Quantum Max Cut on a bipartite graph with 10 vertices and 15 edges

On 10 qubits, hᵢⱼ = (1 − SWAPᵢⱼ)/2 projects on a singlet. Bound the top eigenvalue λ of Σ hᵢⱼ over the 15 edges 1–2, 1–4, 2–3, 2–5, 3–4, 3–8, 4–5, 4–7, 5–6, 6–7, 6–9, 7–8, 7–10, 8–9, 9–10.

Bounds are rounded outwards (lower ones down, upper ones up). Percentages come from the printed bounds, and the share of λ that the matching achieves is rounded down.

Any state's score bounds λ from below. A maximum cut, {1,3,5,7,9} | {2,4,6,8,10}, takes every edge, and scores 15/2 as a product state. Singlets on the matching 1–4, 2–5, 3–8, 6–9, 7–10 leave 1/4 on the other edges, and score 5 + 10/4 = 7.5.

From above, a star of d edges has Σh ≤ (d+1)/2, so the positive parts of 2⟨h⟩ − 1 form a fractional matching. Its dual, yᵢ + yⱼ ≥ 1 with y = 1 on {2,4,6,8,10} (0 elsewhere), gives λ ≤ (15 + 5)/2 = 10.

Squares of Hermitian operators are nonnegative, and expand by h² = h and {hᵢⱼ, hᵢₖ} = (hᵢⱼ + hᵢₖ − hⱼₖ)/2. Images are under the 4 symmetries generated by (3 5)(6 8) and (1 10)(2 9)(3 6)(4 7)(5 8).
  (3 − 2(h₁,₂ + h₁,₄))² = 9 − 6(h₁,₂ + h₁,₄) − 2h₂,₄, weight 40, 2 images
  (9 − 5h₁,₂ − 4(h₂,₃ + h₂,₅))² = 81 − 45h₁,₂ − 38(h₂,₃ + h₂,₅) − 10(h₁,₃ + h₁,₅) − 8h₃,₅, weight 16, 2 images
  (5 − 2(h₂,₃ + h₃,₄) − 3h₃,₈)² = 25 − 11(h₂,₃ + h₃,₄) − 15h₃,₈ − 2h₂,₄ − 3(h₂,₈ + h₄,₈), weight 32, 4 images
  (10 − 5h₁,₄ − 4(h₃,₄ + h₄,₅) − 3h₄,₇)² = 100 − 47.5h₁,₄ − 40(h₃,₄ + h₄,₅) − 31.5h₄,₇ − 10(h₁,₃ + h₁,₅) − 7.5h₁,₇ − 8h₃,₅ − 6(h₃,₇ + h₅,₇), weight 15, 2 images
The weighted sum is ≥ 0, with constant 2×40×9 + 2×16×81 + 4×32×25 + 2×15×100 = 9512. Dropping non-edges, each coefficient of −h should reach 960:
  1–2, 9–10: 40×6 + 16×45 = 960
  1–4, 7–10: 40×6 + 15×47.5 = 952.5, short by 7.5 each
  2–3, 2–5, 6–9, 8–9: 16×38 + 32×11 = 960
  3–4, 4–5, 6–7, 7–8: 32×11 + 15×40 = 952, short by 8 each
  3–8, 5–6: 2×32×15 = 960
  4–7: 2×15×31.5 = 945, short by 15
Since h ≤ 1, λ ≤ (9512 + 62)/960 < 9.9730.

Diagonalization certifies 9.59053 ≤ λ ≤ 9.59054. Measured from the lower end, the stars are 4.3% off and these squares 4.0%. At level k of a hierarchy, a semidefinite program finds the best sum of squares of degree-k polynomials in Paulis or swaps:
  Pauli level 1 (18 moments): λ ≤ 15.0001, 56% off
  swap level 1 (210 moments): λ ≤ 9.6451, 0.57% off
  Pauli level 2 (210 moments, 0.2 s): λ ≤ 9.6062, 0.16% off
  swap level 1 plus products of two edges (725 moments, 0.9 s): λ ≤ 9.59054, <0.001% off

Uncertified ⟨h⟩ at swap level 1 (in brackets, the top eigenstate), for one edge of each symmetry class: 0.74 (0.73) on 1–2, 0.68 (0.67) on 1–4, 0.61 (0.61) on 2–3, 0.61 (0.61) on 3–4, 0.70 (0.67) on 3–8, 0.53 (0.53) on 4–7. The relaxation puts 12.008 on the 36 pairs within {1…9}, where a total spin ≥ 1/2 allows (9 − 1)(9 + 3)/8 = 12. That constraint with its symmetry images gives 9.6445, closing 1% of the gap.

Total spin 5 scores 0. For each lower total spin S, the top eigenvalue, and its bound from swap level 1 with ⟨hS²⟩ = S(S+1)⟨h⟩ imposed:
  S = 4, irrep [9,1], dimension 10 − 1 = 9: x/2 ≈ 3.235, where x³ − 10x² + 25x − 14 = 0; bound 3.236
  S = 3, irrep [8,2], dimension 45 − 10 = 35: 5.821; bound 5.981
  S = 2, irrep [7,3], dimension 120 − 45 = 75: 7.741; bound 7.935
  S = 1, irrep [6,4], dimension 210 − 120 = 90: 9.044; bound 9.159
  S = 0, irrep [5,5], dimension 252 − 210 = 42: 9.591; bound 9.643
Only S = 0 has a bound reaching λ.

By the printed squares alone, the matching achieves 7.5/9.9730 ≥ 75.2% of λ.